Spin conditions in density-matrix bounds: uracil (C₄H₄N₂O₂) with C4–O2 at 2.4 Å, (4e, 4o)

The model geometry is planar Cs, with these bond lengths in Å: C1–O1 1.21; C1–C2 1.45; C1–N2 1.40; C2–C3 1.34; C3–N1 1.36; C4–N1 1.38; C4–O2 1.20; C4–N2 1.37; C2–H1 1.08; C3–H2 1.08; N1–H3 1.01; N2–H4 1.01. Angles: N2–C1–C2 113°, O1–C1–C2 126°, C3–C2–C1 120°, C4–N2–C1 128°, O2–C4–N2 124°, H1–C2–C1 118°, H4–N2–C1 116°, H2–C3–C2 122°, H3–N1–C3 121°. From there C4–O2 is set to 2.4 Å, the pieces moving rigidly. H is the Coulomb Hamiltonian of 4 electrons in the 4 natural orbitals of a CASSCF/6-31G solution, averaged equally over ³A″ and ¹A′, with 27 inner orbitals (23 a′, 4 a″) kept full. This finite model is defined by its integrals in double precision, and its lower bounds say nothing about the continuum.

Orbitals (Cs labels; main atomic weights):
1 (a′): σ(C4–O2); C4 2p 52%, C4 2s 28%
2 (a″): O2 2pπ
3 (a′): σ*(C4–O2); O2 2p 85%
4 (a″): π*(C–N, C–O); C4 2p 70%, N2 2p 9%

The determinant Φ with occupations |2110⟩ and unpaired spins up lies at −412.1232 hartree. E is H's lowest triplet eigenvalue, in millihartree (mEh) from there, and −E will be called the correlation energy. How much does each way of imposing the spin tighten the lower bound, and can the bounds order the triplet and the singlet of this H?

Energy bounds are rounded outwards (lower ones down, upper ones up). The gaps and percentages that follow come from the printed numbers, and are rounded up where marked ≤.

⟨H⟩ is linear in the one- and two-electron density matrices (the moments), so its minimum under conditions that every state obeys is a lower bound, here certified in interval arithmetic. The minimizing moments are called the optimum. With annihilators a, occupations n = a†a and their total N, ⟨B†B⟩ ≥ 0 for any linear combination B of monomials aa (D), a†a† (Q) or a†a (G). For aaa (T1) or a†aa (T2), the three-electron terms cancel in ⟨B†B + BB†⟩ ≥ 0. T2′ is ⟨B†B + CC†⟩ ≥ 0, where C is of type a†aa and B adds single annihilators to it.

Full CI (8 ³A″ functions) gives a state Ψ with the leading weights |2110⟩ 0.935, |2011⟩ 0.029, |1120⟩ 0.018, |0112⟩ 0.011, |1021⟩ 0.0033, |1102⟩ 0.0024 and occupations 1.953, 0.970, 1.018, 0.060. Ψ proves E ≤ −31.891 and is numerically exact, so a lower bound's gap to that is its own slack. The lowest singlet (¹A′, led by |2200⟩ 0.648, |1111⟩ 0.211) is at most 19.740 and the lowest quintet (⁵A′, led by |1111⟩ 1.00) is at most 76.6.

With only ⟨X(N − 4)⟩ = 0, for X = 1 or a†a, every spin is admitted. ⟨X(S_z − 1)⟩ = 0 admits every S ≥ 1. ⟨S²⟩ = 2 on spin-averaged moments admits mixtures, such as 2/3 singlet and 1/3 quintet (2/3×0 + 1/3×6 = 2). Those trial states give 2/3×19.740 + 1/3×76.6 ≈ 38.7, which is above E, so this mixture does no harm. One can also fix ⟨S²⟩ together with any S_z of the triplet. In the top component, S_z = 1, which is Ψ's and has 3 ↑ and 1 ↓ electrons, ⟨S₋S₊⟩ = 2 − 1×2 = 0, so ⟨XS₊⟩ = 0 as well.

Lower bounds on E, with gaps over the correlation energy:
imposed | moments | DQG | DQG+T1 | DQG+T1+T2′ | seconds | ⟨S²⟩ at DQG
no spin | 50 | −35.03 (9.8%) | −32.144 (0.79%) | −31.943 (0.16%) | 0.05/0.06/0.2 | 1.79
S², averaged | 50 | −33.891 (6.3%) | −32.038 (0.46%) | −31.902 (0.034%) | 0.06/0.08/0.2 | 2.00
S_z = 1 alone | 110 | −31.892 (≤ 0.0032%) | −31.892 (≤ 0.0032%) | −31.892 (≤ 0.0032%) | 0.08/0.1/0.2 | 2.00
S², S_z = 0 | 110 | −33.248 (4.3%) | −31.931 (0.13%) | −31.892 (≤ 0.0032%) | 0.08/0.1/0.4 | 2.00
S², S_z = 1, S₊ | 110 | −31.892 (≤ 0.0032%) | −31.892 (≤ 0.0032%) | −31.892 (≤ 0.0032%) | 0.08/0.1/0.3 | 2.00

The top component closes 99.95% of the averaged DQG gap.

With averaged moments, the DQG optimum violates T1, for example on orbitals 2 [O2 2pπ] and 4 [π*(C–N, C–O)]. Take B₁ = a₄↓a₄↑a₂↑ and B₂ = a₄↑a₂↓a₂↑ (braces are anticommutators).
rounded mean of | averaged Ψ | DQG
{B₁†, B₁} = n₂↑n₄↑n₄↓ + (1−n₂↑)(1−n₄↑)(1−n₄↓) = 1 − n₂↑ − n₄↑ − n₄↓ + n₂↑n₄↑ + n₂↑n₄↓ + n₄↑n₄↓ | 0.483 | 0.472
{B₂†, B₂} = n₂↑n₂↓n₄↑ + (1−n₂↑)(1−n₂↓)(1−n₄↑) | 0.017 | 0.003
{B₁†, B₂} = −[n₂↑n₄↑ − (1−n₂↑)(1−n₄↑)]a†₄↓a₂↓ = (1 − n₂↑ − n₄↑)a†₄↓a₂↓ | −0.088 | −0.074
In the last column the cross term's size exceeds the Cauchy–Schwarz limit √(0.472×0.003) = 0.038. For B = B₁ + 5B₂, ⟨B†B + BB†⟩ = 0.472 + 25×0.003 − 10×0.074 = −0.193, against 0.028 in the averaged Ψ.

With averaged moments, the DQG optimum violates T2, for example on orbitals 1 [σ(C4–O2)] and 3 [σ*(C4–O2)]. For B = a†₁↓a₃↑a₁↑, {B†, B} = n₁↑(1−n₁↓)n₃↑ + (1−n₁↑)n₁↓(1−n₃↑) = n₁↓ − n₁↑n₁↓ + n₁↑n₃↑ − n₁↓n₃↑ has the mean 0.012 in the averaged Ψ, but −0.004 in that optimum.

The singlet is bounded with averaged moments and ⟨S²⟩ = 0. With the top component's bounds and the two trial energies, that encloses its height above the triplet.
conditions | singlet ≥ | at least | at most
DQG | 5.63 | 5.63 − (−31.891) = 37.521 | 19.740 − (−31.892) = 51.632
DQG+T1 | 15.25 | 15.25 − (−31.891) = 47.141 | 19.740 − (−31.892) = 51.632
DQG+T1+T2′ | 18.118 | 18.118 − (−31.891) = 50.009 | 19.740 − (−31.892) = 51.632
DQG proves that the triplet is the lower of the two in these orbitals, and the last rung pins the splitting to a width of 1.623, or 3.1% of the trial energies' difference.